A donor in a prolate valley and a magnetic field

The masses along x, y and z are 1, 1 and 2. In effective atomic units H = ½(p_x + A_x)² + ½(p_y + A_y)² + 0.25p_z² − 1/r, with A = 0.1(−y, x, 0) for a field B = 0.2. Enclose E, the lowest level with L_z = m = −1 and even parity under z → −z, in the 3D continuum.

Bounds are rounded outwards (lower ones down, upper ones up). Gaps and percentages come from the printed numbers.

Without the attraction the spectrum starts at E₀ = 0.1, the lowest Landau level.

Lowering every inverse mass to 0.5 and dropping the harmonic term leaves a Coulomb level with n = 2, so E ≥ −1/(2·0.5·2²) − 0.1 ≥ −0.3500. The kinetic energy contains 0.25(p_x² + p_y² + p_z²) and 0.25(p_x² + p_y²). Each can take part of the charge, as a Coulomb problem in 3 and 2 dimensions with n ≥ 2 and 3/2. Shares in the ratio 2 : 1.125 give E ≥ −1/6.25 − 0.1 ≥ −0.2600. From above, the trial function r e^(−λr) with nℓ = 2p has ⟨H⟩ = 0.45λ² − 0.5λ − 0.1 + 0.03/λ², and λ = 0.73 gives E ≤ −0.1688.

To prove E ≥ ε, show that H − ε has no negative eigenvalue. For a share t of the kinetic energy, write H − ε = [t(p² + λ²)/2 − 1/r] + W. The bracket is diagonal in the Sturmians, which are Coulomb functions with the common exponent λ and ⟨1/r⟩ = 1. Its entries are tλn − 1, with n = radial nodes + ℓ + 1, so only the first few are negative. W is a sum of squares ‖Xψ‖². Projecting each Xψ on a few Sturmians can only lower it, and leaves a finite matrix (Bazley–Fox).

Take t = 0.5, λ = 0.85 and ε = −0.1807, so that W = 0.25|p_x − ip_y − 0.1i(x − iy)|² + 0.0025(x² + y²) + 0.000075 in this sector, where |X|² means X†X. Drop the last term, which is positive. Let c₁ to c₈ be ψ's coefficients on (nℓ) = 2p, 3p, 4p, 4f, 5p, 5f, 6p, 6f. The bracket is nonnegative on all others, and on these it gives
  −0.15c₁² + 0.275c₂² + 0.7c₃² + 0.7c₄² + 1.125c₅² + 1.125c₆² + 1.55c₇² + 1.55c₈².
Projected on n ≤ 4, the term in |p_x − ip_y − 0.1i(x − iy)|² adds
  0.1374(c₁ + 1.207c₂ − 0.1372c₃ + 0.7135c₄ − 0.8579c₅ + 0.4771c₆ + 0.1448c₇ − 0.09477c₈)²
  + 0.006622(c₂ + 7.590c₃ − 2.223c₄ − 7.164c₅ + 4.275c₆ + 1.020c₇ − 0.6678c₈)².
The term in x² + y² adds
  0.04885(c₁ − (3/2)c₂ + (3√10/10)c₃ − (2√15/15)c₄ − (√5/10)c₅ + (√30/30)c₆)²
  + 0.08549(c₂ − (3√10/5)c₃ + (8√15/105)c₄ + (3√5/5)c₅ − 0.5738c₆ − (2√35/35)c₇ + (2√15/35)c₈)²
  + 0.04478(c₃ − (25√2/22)c₅ + (2√14/11)c₇)²
  + 0.05118(c₄ − (29√2/44)c₆ + (3/11)c₈)²
  + 0.006476(c₅ − (2√7/7)c₇)²
  + 0.02998(c₆ − (√2/3)c₈)².
The sum has the diagonal 0.0363, 0.677, 1.48, 0.874, 1.84, 1.38, 1.59, 1.57. Eliminating c₈ down to c₁ gives the pivots 1.57, 1.59, 1.38, 1.75, 0.868, 1.19, 0.608, 0.0097. With no negative pivots, E ≥ −0.1807.

Now every square is projected on n ≤ N + 1. The upper bound is Rayleigh–Ritz's on n ≤ N, with its own λ, and both are checked in interval arithmetic.
N | functions | λ | t | lower | upper | gap/binding | seconds, given λ
2 | 1 | 1.2 | 0.3 | −0.1809 | −0.1685 | 0.045 | 0.06
3 | 2 | 1 | 0.39 | −0.1764 | −0.1721 | 0.016 | 0.06
4 | 4 | 1.4 | 0.23 | −0.17454 | −0.17392 | 0.0023 | 0.05
6 | 9 | 1.4 | 0.23 | −0.174244 | −0.174149 | 3.5e-4 | 0.08
8 | 16 | 2 | 0.12 | −0.1741820 | −0.17417324 | 3.2e-5 | 0.06
11 | 30 | 2 | 0.12 | −0.1741756 | −0.17417376 | 6.7e-6 | 0.06
15 | 56 | 2.5 | 0.082 | −0.17417404 | −0.17417380 | 8.8e-7 | 0.08
The binding energy obeys 0.27417380 ≤ E₀ − E ≤ 0.27417404, and relative gaps use its lower end. The earlier lower bounds fall short of the best upper one by 64% (heaviest mass), 31% (split charge) and 2.4% (the worked projection).

At N = 8 and ε = −0.1741820, W = 0.44|p_x − ip_y − 0.1i(x − iy)|² + 0.0006(x² + y²) + 0.19p_z² + 0.010182. Without the term in |p_x − ip_y − 0.1i(x − iy)|², the bound is −0.68; without x² + y², the bound is −0.1807; without p_z², the bound is −0.214.

Keeping only the lowest angular momenta (up to max ℓ + 1 in the projections), at N = 8 and the same λ, with t searched afresh:
max ℓ | its weight in ψ at N = 15 (uncertified) | lower | upper
1 | 0.9955 | −0.1767 | −0.1728
3 | 0.0044 | −0.174206 | −0.174141
5 | 5.6e-5 | −0.1741823 | −0.1741728

The best Ritz function's moments (uncertified), with the first trial's in brackets, are ⟨1/r⟩ ≈ 0.361 (0.365), ⟨x² + y²⟩ ≈ 10.6 (11.3), ⟨z²⟩ ≈ 2.17 (2.81), ⟨p_x² + p_y²⟩ ≈ 0.403 (0.426) and ⟨p_z²⟩ ≈ 0.128 (0.107).

Varying B:
B | E₀ | binding at least | at most
0.06 | 0.03 | 0.19326 | 0.19328
0.14 | 0.07 | 0.24381 | 0.24382
0.2 | 0.1 | 0.27417 | 0.27418
0.28 | 0.14 | 0.30868 | 0.30869

The sector's lowest level of H + gp_z² is concave in g, and its slope is the mean ⟨p_z²⟩. So the chords between lower bounds at ±g and E ≤ −0.17417380 enclose that mean.
g | lower at g | lower at −g | mean ≥ | ≤
0.07 | −0.16609390 | −0.18431847 | 0.115 | 0.145
0.007 | −0.17328937 | −0.17507871 | 0.1263 | 0.1293
0.0008 | −0.17407194 | −0.17427640 | 0.12732 | 0.12825